Weighted clusters for the spin-1/2 XY model on an eight-coordinated hexagonal net, J = (−1, 1), Δ = 0

Spins 1/2 sit on an infinite eight-coordinated hexagonal net. Its 3D cell has three sites (A1 to A3), and A2(0,1,0) is A2 shifted by (0,1,0) cells. Each cell's twelve bonds form two symmetry classes:
class 1, J₁ = −1: A1–A2, A1–A2(0,1,0), A1–A3, A1–A3(1,1,0), A2–A3(0,0,1), A2–A3(1,0,1) (making a connected net)
class 2, J₂ = 1: A1–A2(−1,−1,0), A1–A2(1,2,0), A1–A3(−1,0,0), A1–A3(2,1,0), A2–A3(0,1,1), A2–A3(1,−1,1) (making separate nets)
H = Σ J (SˣᵢSˣⱼ + SʸᵢSʸⱼ + Δ SᶻᵢSᶻⱼ) counts each bond once, with Δ = 0 and ħ = 1. Bound the ground-state energy per site, e.

Bounds are rounded outwards (lower ones down, upper ones up). Unless stated otherwise, gaps and percentages come from the printed numbers.

Let t₁, t₂ be the means of ⟨SˣSˣ + SʸSʸ⟩ over each class and z₁, z₂ those of ⟨SᶻSᶻ⟩ over each class. Then e = −2t₁ + 2t₂. One bond splits by its total Sᶻ, with levels −0.5, 0.5, 0. Term by term, e ≥ −4 × 0.5 = −2.0000.

Any state bounds e from above. These repeat a unit along the given cell vectors, perhaps with commuting or disjoint gates on top, so that interval arithmetic can evaluate them on the infinite lattice.
optimized unit | repeated by | e ≤
24 unentangled spins | (2,3,0) (2,−1,0) (1,0,1) | −0.5638
24 spins with 96 commuting gates exp(−iθSᶻSᶻ), one a bond, in local axes | (2,3,0) (2,−1,0) (1,0,1) | −0.6049
one 16-site and one 8-site cluster | (2,3,0) (2,−1,0) (1,0,1) | −0.5782
one 16-site and one 8-site cluster joined by three 4-site and four 3-site gates | (2,3,0) (2,−1,0) (1,0,1) | −0.5872

For Anderson's cluster bound, spread one cell's total couplings, −6 for t₁, 6 for t₂, 0 for z₁ and 0 for z₂, over the matching terms in a cluster, to make an operator W. Averaged over its symmetry copies, ⟨W⟩ = 3e in the ground state, so e ≥ λ/3 for its lowest eigenvalue λ. The weights can be tuned, and other terms added with weights that cancel over equivalent places, since neither changes that average. These are six of 50 clusters tried with tuned weights, each the best trade-off of bound and simplicity in its size range, except V, picked as a weaker contrast:
I, A1 with two of its eight neighbours and two further sites: A1, A2, A2(0,1,0), A3(1,0,1), A3(0,1,1)
II, a square with three of its 23 neighbours: A1, A2, A3(1,0,1), A2(0,1,0), A3(0,1,1), A1(−1,−1,0), A3
III, A1 with six of its eight neighbours and two further sites: A1, A2, A2(0,1,0), A3, A3(1,1,0), A2(−1,−1,0), A2(1,2,0), A1(1,1,0), A1(−1,−1,0)
IV, a class-1 bond with nine of its 14 neighbours and one further site: A1, A2, A2(0,1,0), A3(1,0,1), A1(1,1,0), A3(1,1,0), A3(0,1,1), A2(1,2,0), A2(−1,−1,0), A1(−1,−2,0), A3, A1(−1,−1,0)
V, a square with eight of its 23 neighbours: A1, A3, A1(−2,−1,0), A3(−1,0,0), A1(−1,0,0), A1(−1,−1,0), A3(1,1,0), A3(−2,−1,0), A2(−1,1,0), A2(−1,−1,0), A2(0,1,0), A2(−2,−1,0)
VI, a class-1 bond with eleven of its 14 neighbours and one further site: A1, A2, A2(0,1,0), A3(1,0,1), A1(1,1,0), A3(1,1,0), A3(0,1,1), A2(1,2,0), A2(−1,−1,0), A1(−1,−2,0), A1(0,−1,0), A3, A1(−1,−1,0), A3(2,1,0)

The table has certified lower bounds on e, with the number of free weights in brackets. The gap is from a row's best bound to the best trial state's energy, relative to that energy's magnitude, 0.6049.
cluster | sites | bonds by class | equal weights | tuned weights | added pair terms | added four-site terms | gap | seconds
I | 5 | 4+2 | −1.1606 | −1.1526 (2) | none free | none free | 91% | <0.1
II | 7 | 6+3 | −1.1082 | −0.9611 (14) | −0.9552 (20) | −0.9419 (52) | 56% | 0.4
III | 9 | 8+4 | −1.0350 | −0.9437 (8) | −0.9305 (12) | not run | 54% | 0.5
IV | 12 | 11+7 | −0.9548 | −0.8982 (32) | −0.8438 (78) | not run | 39% | 8
V | 12 | 10+8 | −0.9953 | −0.9338 (14) | −0.8888 (28) | not run | 47% | 2
VI | 14 | 12+8 | −0.9525 | −0.8821 (36) | not run | not run | 46% | 19
On IV, tuned weights close 16% of the gap from −0.9548 and added pair terms 16%.

Number the sites of V from 1 to 12. Each row's terms share its weight evenly.
for | terms | equal weight | mean in a ground state of that W | tuned weight
t₁ | 1–2, 3–4 | −1.2 | −0.075 | −2.13
t₁ | 1–7, 3–8 | −1.2 | 0.265 | −0.18
t₁ | 1–11, 3–12 | −1.2 | 0.248 | −0.85
t₁ | 2–6, 4–5 | −1.2 | 0.249 | −1.84
t₁ | 5–9, 6–10 | −1.2 | 0.258 | −1
t₂ | 1–4, 2–3 | 1.5 | −0.343 | 1.25
t₂ | 1–10, 3–9 | 1.5 | −0.288 | 2.72
t₂ | 5–7, 6–8 | 1.5 | −0.307 | 0.35
t₂ | 5–12, 6–11 | 1.5 | −0.297 | 1.68
z₁ | 1–2, 3–4 | 0 | 0.010 | −0.25
z₁ | 1–7, 3–8 | 0 | −0.048 | 0.66
z₁ | 1–11, 3–12 | 0 | −0.044 | 0.33
z₁ | 2–6, 4–5 | 0 | −0.051 | −0.6
z₁ | 5–9, 6–10 | 0 | −0.047 | −0.14
z₂ | 1–4, 2–3 | 0 | −0.102 | 0.92
z₂ | 1–10, 3–9 | 0 | −0.067 | −0.78
z₂ | 5–7, 6–8 | 0 | −0.072 | 0.64
z₂ | 5–12, 6–11 | 0 | −0.070 | −0.78
Equal weights let t₁ be −0.075 on 1–2 but 0.265 on the equivalent 1–7. Tuning gives these two terms the weights −1.1 and −0.090, and both means become 0.151 in a mixture of the tuned W's lowest states. For total Sᶻ = 0, 1, 2, 3, 4, W's lowest levels are −2.8014, −2.7918, −2.7252, −2.3886, −2.0084, and no other sector goes below the least of them. With these rounded weights, interval Cholesky factorization proves W ≥ −2.8015, so e ≥ −0.9339. The table's −0.9338 comes from a separate certificate, with the weights tuned to seven decimals.

That optimum still tells apart operators that the lattice makes equivalent. Added terms equalize the sets (a), (b) and (c) in turn, each the best of up to four tried, using three of the 14 further free weights.
set | added terms | mean just before its turn | weight
(a) | SˣSˣ + SʸSʸ on 5–8, 6–7 | −0.169 | −0.21
(a) | SˣSˣ + SʸSʸ on 5–10, 6–9 | 0.147 | 0.21
(b) | SˣSˣ + SʸSʸ on 1–6, 3–5 | −0.062 | 1.3
(b) | SˣSˣ + SʸSʸ on 2–4 | −0.155 | −1.3
(c) | SˣSˣ + SʸSʸ on 2–5, 4–6 | 0.085 | 0.36
(c) | SˣSˣ + SʸSʸ on 5–11, 6–12 | −0.004 | −0.36
The 18 earlier weights are now −2.88, −0.52, −0.59, −1.62, −0.39, 3.74, 1.14, 0.5, 0.62, −0.65, 0.41, 0.46, −0.32, 0.1, −1.51, 1.26, 0.19, 0.06. With this rounding, W ≥ −2.6899, so e ≥ −0.8967, a gain of 0.0372. With unrounded weights, the three steps bring 47%, 38% and 15% of the gain. The table's −0.8888 comes from a separate certificate, with all 28 free weights tuned to seven decimals.

The best lower bound is the table's entry for IV with added pair terms, whose certificate isn't printed. So −0.8438 ≤ e ≤ −0.6049, which is 0.0411 to 0.2800 below the unentangled state's −0.5638. Diagonalizing 12 sites with periods (2,0,0) (0,2,0) (0,0,1) gives an uncertified −0.5238, which the upper bound rules out for the infinite lattice.
uncertified mean | optimum of cluster IV | best trial state | difference × coefficient in e
t₁ | 0.1369 | 0.0658 | 0.1422
t₂ | −0.2849 | −0.2367 | 0.0964
z₁ | −0.0320 | −0.0063 | 0.0000
z₂ | −0.0656 | −0.0293 | 0.0000
The last column adds up to 0.2386, which differs from cluster IV's gap of 0.2389 owing to rounding.

Retuning cluster IV, without added terms, at other values of Δ gives these bounds, beside its uncertified means:
Δ | e ≥ | t₁ | t₂ | z₁ | z₂
−0.6 | −0.8805 | 0.17 | −0.26 | −0.06 | −0.03
−0.4 | −0.8780 | 0.16 | −0.28 | −0.05 | −0.05
−0.2 | −0.8846 | 0.15 | −0.29 | −0.04 | −0.06
0.2 | −0.9185 | 0.14 | −0.31 | −0.02 | −0.08
0.4 | −0.9458 | 0.13 | −0.31 | −0.01 | −0.08
0.8 | −1.0247 | 0.11 | −0.30 | 0.02 | −0.10
Used as a trial state at another Δ, the original ground state has energy e + (−2z₁ + 2z₂)(Δ), which can't be below that row's bound. Since e ≤ −0.6049, Δ = 0.8 gives −2z₁ + 2z₂ ≥ (−1.0247 + 0.6049)/0.8 ≥ −0.525 and Δ = −0.6 gives −2z₁ + 2z₂ ≤ (−0.8805 + 0.6049)/(−0.6) ≤ 0.460.